Ground-state conditions on ⟨X⟩ for the transverse-field Ising ferromagnet on a bond-depleted simple cubic lattice, J = (−1, −1, −1), h = 6

Spins 1/2 with Pauli matrices X, Y, Z sit on an infinite simple cubic lattice with 2/9 of its bonds removed. Its 3D cell has three sites (A1, A2, B), and A1(1,0,0) is A1 shifted by (1,0,0) cells. Each cell's seven bonds form three symmetry classes:
class 1, J₁ = −1: A1–A1(1,0,0), A1–A1(0,1,0), A2–A2(1,0,0), A2–A2(0,1,0) (making sheets)
class 2, J₂ = −1: A1–A2(0,0,1) (making dimers)
class 3, J₃ = −1: A1–B, A2–B (making three-site paths)
H = Σ J ZᵢZⱼ − h Σ Xᵢ counts each bond once, with h = 6. Bound x(B), the mean of ⟨X⟩ over the B sites, from both sides, for every periodic state that has the least energy per site, e.

Bounds and ranges are rounded outwards (lower ends down, upper ends up). Widths and percentages come from the printed numbers.

Let z₁, z₂, z₃ be the means of ⟨ZZ⟩ over each class and x(A), x(B) those of ⟨X⟩ over each letter's sites. Then e = −(4/3)z₁ − (1/3)z₂ − (2/3)z₃ − 4x(A) − 2x(B). A ground state is stationary, ⟨[H, O]⟩ = 0 for any local O. It is also stable, ⟨P†[H, P]⟩ ≥ 0, as no local operator P can lower its energy (Bratteli–Kishimoto–Robinson). Both conditions are linear in the state, so they survive averaging over symmetries.

Call B site 0 and its neighbours A1, A2 sites 1 to 2. Then
  [H, Z₀]/2i = 6Y₀
  [H, Y₀]/2i = −6Z₀ + X₀Z₁ + X₀Z₂
For P = aZ₀ + ibY₀, stability reads a²(6x(B)) + 2ab(6) + b²(6x(B) + 2z₃) ≥ 0 for all real a and b. So x(B) > 0 and, since |⟨ZZ⟩| ≤ 1, the determinant gives 6x(B)² + 2x(B) ≥ 6. That alone proves x(B) ≥ 0.847.
Stationarity of Y₀Z₁, with equivalent strings merged, is
  x(B) + 6⟨Y₀Y₁⟩ − 6z₃ + ⟨X₀Z₁Z₂⟩ = 0.

Any state bounds e from above. These repeat a unit along the given cell vectors, perhaps with commuting or disjoint gates on top, so that interval arithmetic can evaluate them on the infinite lattice.
optimized unit | repeated by | e ≤
three unentangled spins | (1,0,0) (0,1,0) (0,0,1) | −6 + 10⁻⁶
three spins with 7 commuting gates exp(−iθSᶻSᶻ), one a bond, in local axes | (1,0,0) (0,1,0) (0,0,1) | −6.0949
one 12-site cluster | (2,0,0) (1,0,−1) (0,2,0) | −6.0566
one 12-site cluster joined by three 4-site gates | (2,0,0) (1,0,−1) (0,2,0) | −6.0842

The matrix ⟨P†Q⟩ over any list of operators is positive semidefinite in every state. A ground state averaged over symmetries keeps its energy, so entries can be equated under translations and 16 point operations, and many vanish or coincide by spin symmetries and time reversal. Optimizing over the remaining entries, or moments, is a semidefinite program, whose dual certificate is verified in interval arithmetic. Lists are centred on A1 and B, with 1 included, and reach is the sum of an operator's sites' distances from the centre, in bonds. This positivity uses X, Y, Z to reach 1 (21+9); H's own bond strings to reach 1 (6+2); other Pauli strings on bonds to reach 1 (48+16); products of spins two steps apart to reach 2 (297+99). Stability uses X, Y, Z to reach 1 (21+9); bond strings to reach 1 (54+18). The equations come from those short products O of two listed operators whose commutator needs no new moment. Each row minimizes and maximizes x(B), and also e where no trial energy is assumed.
row | constraints | moments | equations | x(B) | width, of the possible 2 | e | seconds for x(B)
1 | positivity, and e at most the unentangled state's | 1490 | 0 | 0.918 to 1.000 | 4.1% | ≥ −6.1049 | 8
2 | positivity, and e at most the best trial state's | 1490 | 0 | 0.979 to 0.999 | 1.0% | ≥ −6.1049 | 10
3 | positivity and stationarity, with no trial state | 1490 | 42 | −1.000 to 1.000 | 100% | −6.1049 to 6.1049 | 6
4 | row 3, and stability for P on one site | 1490 | 42 | 0.979 to 0.995 | 0.80% | −6.1049 to −6.0025 | 8
5 | row 3, and stability for sums of one-site operators | 1490 | 42 | 0.990 to 0.994 | 0.20% | −6.1049 to −6.0866 | 9
6 | row 5, with bond strings in those sums | 1490 | 42 | 0.991 to 0.994 | 0.15% | −6.1049 to −6.0983 | 10
7 | row 6 without stationarity | 1490 | 0 | 0.991 to 0.994 | 0.15% | −6.1049 to −6.0982 | 10
8 | row 6, and e at most the best trial state's | 1490 | 42 | 0.991 to 0.994 | 0.15% | ≥ −6.1049 | 11
9 | row 8 with longer lists | 3444 | 199 | 0.992 to 0.993 | 0.050% | ≥ −6.1028 | 72

Row 9 takes X, Y, Z to reach 2 (75+39); H's own bond strings to reach 5 (94+62) for positivity and X, Y, Z to reach 2 (75+39) for stability. The trial energy alone (row 2) leaves a window of 0.02, stability and stationarity alone (row 6) leave 0.003, and together (row 8) they leave 0.003. With no wavefunction at all, the conditions prove e ≤ −6.0983, which beats every trial state here.

The rows' certificates aren't printed. Row 9 gives the best lower bound on e, and row 6 the best upper one. So −6.1028 ≤ e ≤ −6.0983, which is 0.0983 to 0.1028 below the unentangled state's −6. Quantum Monte Carlo on 1200 sites at temperature 1/10 gives an uncertified −6.0992 ± 0.0019.
The result is 0.992 ≤ x(B) ≤ 0.993, from row 9. The unentangled state has 1.000, which is ruled out, and the best trial state has 0.993. Row 8 also bounds other symmetry-averaged means:
mean | proved range
z₁ | 0.085 to 0.106
z₂ | 0.086 to 0.107
z₃ | 0.081 to 0.091
ZZ on A1–B(1,0,0) (2 steps apart) | 0.006 to 0.022
ZZ on A1–A1(1,1,0) (2 steps apart) | 0.012 to 0.048
ZZ on A1–B(1,1,0) (3 steps apart) | −0.010 to 0.022

At other fields, row 6 needs no trial state to give:
h | x(B) | e | width of e's range, relative to its lower end
2 | 0.734 to 0.997 | −2.8493 to −2.2320 | 22%
4 | 0.952 to 0.990 | −4.2117 to −4.1404 | 1.7%
8 | 0.995 to 0.997 | −8.0754 to −8.0736 | 0.022%
10 | 0.997 to 0.998 | −10.0595 to −10.0587 | 0.0080%
14 | 0.998 to 0.999 | −14.0421 to −14.0417 | 0.0028%